Three particles on a line with contact forces, of masses 1, 2 and 6

In the 1D continuum (ħ = 1), three particles with masses 1, 2 and 6 have
H = p₁²/2 + p₂²/4 + p₃²/12 − 6δ(x₁₂) − 3δ(x₁₃) − 2δ(x₂₃).
E is the bottom of the spectrum at zero total momentum. Here xᵢⱼ = xᵢ − xⱼ.

Final and intermediate bounds are rounded outwards (lower ones down, upper ones up). Percentage gaps come from the printed bounds.

1. Pairs. If the momentum k is conjugate to a separation x, the lowest level of ak² − gδ(x) is −g²/(4a). A sum of such terms is at least the sum of their minima, and repulsions can be dropped. If each particle splits its kinetic energy equally among its pairs, they get a = 3/8, 7/24, 1/6, and E ≥ −(36/(3/8) + 9/(7/24) + 4/(1/6))/4 = −264/7 ≥ −37.72.

2. Better shares. Each of these momenta is conjugate to its pair's separation, and is squared using p₁ + p₂ + p₃ = 0:
k₁₂ = 0.6p₁ − 0.4p₂, k₁₂² = 0.6p₁² + 0.4p₂² − 0.24p₃²
k₁₃ = 0.6p₁ − 0.4p₃, k₁₃² = 0.6p₁² − 0.24p₂² + 0.4p₃²
k₂₃ = p₂/2 − p₃/2, k₂₃² = −p₁²/4 + p₂²/2 + p₃²/2
The kinetic energy is at least 0.586k₁₂² + 0.325k₁₃² + 0.187k₂₃², term by term:
p₁²: 0.6·0.586 + 0.6·0.325 − (1/4)·0.187 ≤ 1/2
p₂²: 0.4·0.586 − 0.24·0.325 + (1/2)·0.187 ≤ 1/4
p₃²: −0.24·0.586 + 0.4·0.325 + (1/2)·0.187 ≤ 1/12
So E ≥ −(36/0.586 + 9/0.325 + 4/0.187)/4 ≥ −27.63.

3. Local energy. The kinks of ψ = exp(−(1/7)(28|x₁₂| + 18|x₁₃| + 21|x₂₃|)) cancel every δ. With the particles in a given order, ψ decays along each gap at a rate that sums the coefficients across it. Let Q = Σ (change of rate at a particle)²/(its mass). With rates in units of 1/7, Hψ/ψ = −(1/98)Q. Up to symmetry the orders are
123: rates 46, 39; Q = 46² + 7²/2 + 39²/6 = 2394
132: rates 46, 49; Q = 46² + 3²/6 + 49²/2 = 3318
213: rates 49, 39; Q = 49²/2 + 10² + 39²/6 = 1554
By Barta's inequality the worst order, 132, gives E ≥ −(1/98)·3318 = −237/7 ≥ −33.86.

4. The same ψ as a trial state. An order's weight is its relative multiplicity (1 unless marked) over the product of its rates:
Σ weights = 1/1794 + 1/2254 + 1/1911 = 67/43953 ≤ 0.0015244,
Σ weights·Q = 2394/1794 + 3318/2254 + 1554/1911 = 7576/2093 ≥ 3.6196,
so E ≤ −(1/98)·3.6196/0.0015244 ≤ −24.22.

Result: −27.63 ≤ E ≤ −24.22. Relative to the trial state's total binding, 24.22, the gaps are 55.7% (equal shares), 14.1% (tuned shares) and 39.8% (local energy). Orders equivalent to 132 hold 29.1% of ψ², and those equivalent to 123, with the largest weight, hold 36.6%.

The same argument bounds each pair of fragments. Their largest Q add up to one of these values, each shown for one split:
23 and 1: 21²/2 + 21²/6 = 294
13 and 2: 18² + 18²/6 = 378
12 and 3: 28² + 28²/2 = 1176
So the break-up threshold is at least −(1/98)·1176 = −12, and the cluster is bound by at least 12.22.

Second case. Three particles with masses 2, 1 and 6 have
H = p₁²/4 + p₂²/2 + p₃²/12 − 3δ(x₁₂) − δ(x₁₃) − 4δ(x₂₃).

1. Pairs. If each particle splits its kinetic energy equally among its pairs, they get a = 3/8, 1/6, 7/24, and E ≥ −(9/(3/8) + 1/(1/6) + 16/(7/24))/4 = −297/14 ≥ −21.22.

2. Better shares. Each of these momenta is conjugate to its pair's separation, and is squared using p₁ + p₂ + p₃ = 0:
k₁₂ = 0.57p₁ − 0.43p₂, k₁₂² = 0.57p₁² + 0.43p₂² − 0.2451p₃²
k₁₃ = 2p₁/3 − p₃/3, k₁₃² = 2p₁²/3 − 2p₂²/9 + p₃²/3
k₂₃ = 0.69p₂ − 0.31p₃, k₂₃² = −0.2139p₁² + 0.69p₂² + 0.31p₃²
The kinetic energy is at least 0.458k₁₂² + 0.137k₁₃² + 0.483k₂₃², term by term:
p₁²: 0.57·0.458 + (2/3)·0.137 − 0.2139·0.483 ≤ 1/4
p₂²: 0.43·0.458 − (2/9)·0.137 + 0.69·0.483 ≤ 1/2
p₃²: −0.2451·0.458 + (1/3)·0.137 + 0.31·0.483 ≤ 1/12
So E ≥ −(9/0.458 + 1/0.137 + 16/0.483)/4 ≥ −15.02.

3. Local energy. The kinks of ψ = exp(−(1/14)(28|x₁₂| + 21|x₁₃| + 48|x₂₃|)) cancel every δ. With rates in units of 1/14, Hψ/ψ = −(1/392)Q. Up to symmetry the orders are
123: rates 49, 69; Q = 49²/2 + 20² + 69²/6 = 2394
132: rates 49, 76; Q = 49²/2 + 27²/6 + 76² = 7098
213: rates 76, 69; Q = 76² + 7²/2 + 69²/6 = 6594
By Barta's inequality the worst order, 132, gives E ≥ −(1/392)·7098 = −507/28 ≥ −18.11.

4. The same ψ as a trial state.
Σ weights = 1/3381 + 1/3724 + 1/5244 = 97/128478 ≤ 0.00075500,
Σ weights·Q = 2394/3381 + 7098/3724 + 6594/5244 ≥ 3.8715,
so E ≤ −(1/392)·3.8715/0.00075500 ≤ −13.08.

Result: −15.02 ≤ E ≤ −13.08. Relative to the trial state's total binding, 13.08, the gaps are 62.2% (equal shares), 14.8% (tuned shares) and 38.5% (local energy). Orders equivalent to 132 hold 35.6% of ψ², and those equivalent to 123, with the largest weight, hold 39.2%.

The same argument bounds each pair of fragments. Their largest Q add up to one of these values, each shown for one split:
23 and 1: 48² + 48²/6 = 2688
13 and 2: 21²/2 + 21²/6 = 294
12 and 3: 28²/2 + 28² = 1176
So the break-up threshold is at least −(1/392)·2688 ≥ −6.86, and the cluster is bound by at least 6.22.

Third case. Three particles with masses 2, 1 and 6 have
H = p₁²/4 + p₂²/2 + p₃²/12 − δ(x₁₂) − 3δ(x₁₃) − 2δ(x₂₃).

1. Pairs. If each particle splits its kinetic energy equally among its pairs, they get a = 3/8, 1/6, 7/24, and E ≥ −(1/(3/8) + 9/(1/6) + 4/(7/24))/4 = −739/42 ≥ −17.596.

2. Better shares. Each of these momenta is conjugate to its pair's separation, and is squared using p₁ + p₂ + p₃ = 0:
k₁₂ = p₁/5 − 0.8p₂, k₁₂² = p₁²/5 + 0.8p₂² − 0.16p₃²
k₁₃ = 3p₁/4 − p₃/4, k₁₃² = 3p₁²/4 − 3p₂²/16 + p₃²/4
k₂₃ = 0.9p₂ − p₃/10, k₂₃² = −0.09p₁² + 0.9p₂² + p₃²/10
The kinetic energy is at least 0.236k₁₂² + 0.319k₁₃² + 0.412k₂₃², term by term:
p₁²: 0.2·0.236 + (3/4)·0.319 − 0.09·0.412 ≤ 1/4
p₂²: 0.8·0.236 − (3/16)·0.319 + 0.9·0.412 ≤ 1/2
p₃²: −0.16·0.236 + (1/4)·0.319 + 0.1·0.412 ≤ 1/12
So E ≥ −(1/0.236 + 9/0.319 + 4/0.412)/4 ≥ −10.540.

3. Local energy. The kinks of ψ = exp(−(1/42)(28|x₁₂| + 189|x₁₃| + 72|x₂₃|)) cancel every δ. With rates in units of 1/42, Hψ/ψ = −(1/3528)Q. Up to symmetry the orders are
123: rates 217, 261; Q = 217²/2 + 44² + 261²/6 = 36834
132: rates 217, 100; Q = 217²/2 + 117²/6 + 100² = 35826
213: rates 100, 261; Q = 100² + 161²/2 + 261²/6 = 34314
By Barta's inequality the worst order, 123, gives E ≥ −(1/3528)·36834 = −877/84 ≥ −10.441.

4. The same ψ as a trial state.
Σ weights = 1/56637 + 1/21700 + 1/26100 ≤ 0.00010206,
Σ weights·Q = 36834/56637 + 35826/21700 + 34314/26100 ≥ 3.6160,
so E ≤ −(1/3528)·3.6160/0.00010206 ≤ −10.042.

Result: −10.441 ≤ E ≤ −10.042. Relative to the trial state's total binding, 10.042, the gaps are 75.2% (equal shares), 5.0% (tuned shares) and 4.0% (local energy). Orders equivalent to 123 hold 17.3% of ψ², and those equivalent to 132, with the largest weight, hold 45.2%.

The same argument bounds each pair of fragments. Their largest Q add up to one of these values, each shown for one split:
23 and 1: 72² + 72²/6 = 6048
13 and 2: 189²/2 + 189²/6 = 23814
12 and 3: 28²/2 + 28² = 1176
So the break-up threshold is at least −(1/3528)·23814 = −6.75, and the cluster is bound by at least 3.292.